Heat-bath dynamics of the paths of a 3-state Markov chain

A doubly infinite sequence of the letters a, b, c is a stationary Markov chain, whose transition matrix is [[4,1,1], [2,3,1], [1,4,1]]/6. At rate 1 each site is redrawn given all the others. Bound the generator's gap Δ in equilibrium.

All bounds are rounded outwards (lower ones down, upper ones up). The percentage width comes from the printed bounds, as does the percentage after “at least”, which is rounded down.

Minus the generator is H = Σhᵢ, with projectors hᵢ = 1 − (conditional average over site i). In each context, with a dot for that site, the odds of a:b:c are
16:2:1 in a·a
4:3:4 in a·b
4:1:1 in a·c
8:6:1 in b·a
2:9:4 in b·b
2:3:1 in b·c
4:8:1 in c·a
1:12:4 in c·b
1:4:1 in c·c

Path coupling gives Δ ≥ κ if a one-site difference between two copies always heals faster, by κ, than it spreads. The difference heals at rate 1, and spreads at the total variation by which it shifts a neighbour's law. When the site beyond is a, b, c, that is:
difference | left | right | worst total
a/b | 100/209, 2/5, 55/221 | 88/285, 18/55, 1/3 | 509/627
a/c | 10/57, 1/5, 11/78 | 132/247, 81/187, 1/2 | 907/1235
b/c | 10/33, 1/5, 11/102 | 44/195, 9/85, 1/6 | 378/715
So κ = 1 − 509/627 = 118/627.

H² is H plus anticommutators, and only nearby ones can be negative. They obey {hᵢ,hⱼ} ≥ −c(hᵢ + hⱼ), with c the largest canonical correlation below 1 between the two sites, given the rest. The leading cases, one for each nonzero value:
context | joint weights | c²
a··a | [[64,8,4], [8,6,1], [4,8,1]] | 0.212
a··b | [[16,12,16], [2,9,4], [1,12,4]] | 0.169
a··c | [[16,4,4], [2,3,1], [1,4,1]] | 0.211
b··a | [[32,4,2], [24,18,3], [4,8,1]] | 0.165
b··b | [[8,6,8], [6,27,12], [1,12,4]] | 0.130
b··c | [[8,2,2], [6,9,3], [1,4,1]] | 1/6
c··a | [[16,2,1], [32,24,4], [4,8,1]] | 0.110
c··b | [[4,3,4], [8,36,16], [1,12,4]] | 0.0817
c··c | [[4,1,1], [8,12,4], [1,4,1]] | 0.109
So c ≤ 0.461: H² ≥ (1 − 2c)H gives Δ ≥ 0.078.

The transfer matrix on a, b, c is [[4,1,1], [2,3,1], [1,4,1]]/6. From x(3x − 1)(x − 1) = 0 its top eigenvalue is 1, with left vector (11, 9, 4) and right (1, 1, 1). So P(aa) = 11/36, P(ab) = 11/144, P(ac) = 11/144, P(ba) = 1/8, P(bb) = 3/16, P(bc) = 1/16, P(ca) = 1/36, P(cb) = 1/9, P(cc) = 1/36.

Upper bounds. A test function Σₓe^(ikx)uₓ gives Δ ≤ f/S, its Dirichlet form over its variance, per site. Below, [w] is 1 where the string w occurs and 0 elsewhere. For u = [a] at k = 0, f sums probability × rate × |change|² over one direction of each move that contributes: a(b→a)a 11/432 × 16/19 × 1; a(b→a)b 11/288 × 4/11 × 1; a(b→a)c 11/864 × 2/3 × 1; a(c→a)a 11/864 × 16/19 × 1; a(c→a)b 11/216 × 4/11 × 1; a(c→a)c 11/864 × 2/3 × 1; b(b→a)a 1/16 × 8/15 × 1; b(b→a)b 3/32 × 2/15 × 1; b(b→a)c 1/32 × 1/3 × 1; b(c→a)a 1/96 × 8/15 × 1; b(c→a)b 1/24 × 2/15 × 1; b(c→a)c 1/96 × 1/3 × 1; c(b→a)a 1/27 × 4/13 × 1; c(b→a)b 1/18 × 1/17 × 1; c(b→a)c 1/54 × 1/6 × 1; c(c→a)a 1/216 × 4/13 × 1; c(c→a)b 1/54 × 1/17 × 1; c(c→a)c 1/216 × 1/6 × 1. S is the Fourier sum of the covariances at all distances. The best few distinct bounds from each length of string, with k the best multiple of π/2 or π/3 for each u:
u | mean | covariance at distance 0, 1, … | k | S | f | Δ ≤
[a] | 11/24 | 143/576, 55/576, 55/1728 | 0 | 77/144 | 0.1734 | 0.325
[b] | 3/8 | 15/64, 3/64, 1/64 | 0 | 3/8 | 0.1886 | 0.503
[a] − [b] | 1/12 | 119/144, 41/144, 41/432 | 0 | 121/72 | 0.598 | 0.356
[a] − [c] | 7/24 | 311/576, 83/576, 83/1728 | 0 | 35/36 | 0.411 | 0.423
[aa] | 11/36 | 275/1296, 143/1296, 55/1296 | 0 | 121/216 | 0.230 | 0.411
[bb] | 3/16 | 39/256, 15/256, 3/256 | 0 | 39/128 | 269/1088 | 538/663
[aaa] | 11/54 | 473/2916, 275/2916, 143/2916 | 0 | 737/1458 | 0.257 | 0.509
[bbb] | 3/32 | 87/1024, 39/1024, 15/1024 | 0 | 51/256 | 473/2176 | 946/867
Optimizing u on 2, 3, 4, 5 sites (6, 18, 54, 162 parameters, 0.1 s) gives Δ ≤ 0.3225, 0.3207, 0.3206, 0.3206 at k = 0.

Lower bounds. Let εₘ be the least nonzero level of m consecutive terms with the worst fixed boundary. Terms more than 1 apart commute, so their products are ≥ 0, and ‖h‖ ≤ 1. Squaring the block and adding its translates, as Knabe did, then gives Δ ≥ (mεₘ − 1)/(m − 1). Gosset and Mozgunov's weights j(m + 1 − j) on the terms give (35/32)(ε₅ − 1/7) at m = 5. A semidefinite program also finds a γ for which H² − γH splits into positive m-term pieces and positive distant products, so Δ ≥ γ.
m | largest matrix | εₘ ≥ | that boundary | Knabe | Gosset–Mozgunov | unknowns in the program | γ | seconds
2 | 9 | 0.5399 | a…a | 0.0798 | 0.0798 | 27 | 0.298 | 0.04
3 | 27 | 0.4394 | a…c | 0.1591 | 0.193 | 324 | 0.3184 | 0.1
4 | 81 | 0.3956 | a…c | 0.194 | 0.232 | – | not run | 0.02
5 | 243 | 0.3725 | a…c | 0.215 | 0.251 | – | not run | 0.2

So 0.3184 ≤ Δ ≤ 0.3206, a width of 0.69% of the upper bound. The level ε₅ exceeds Δ by at least 16%.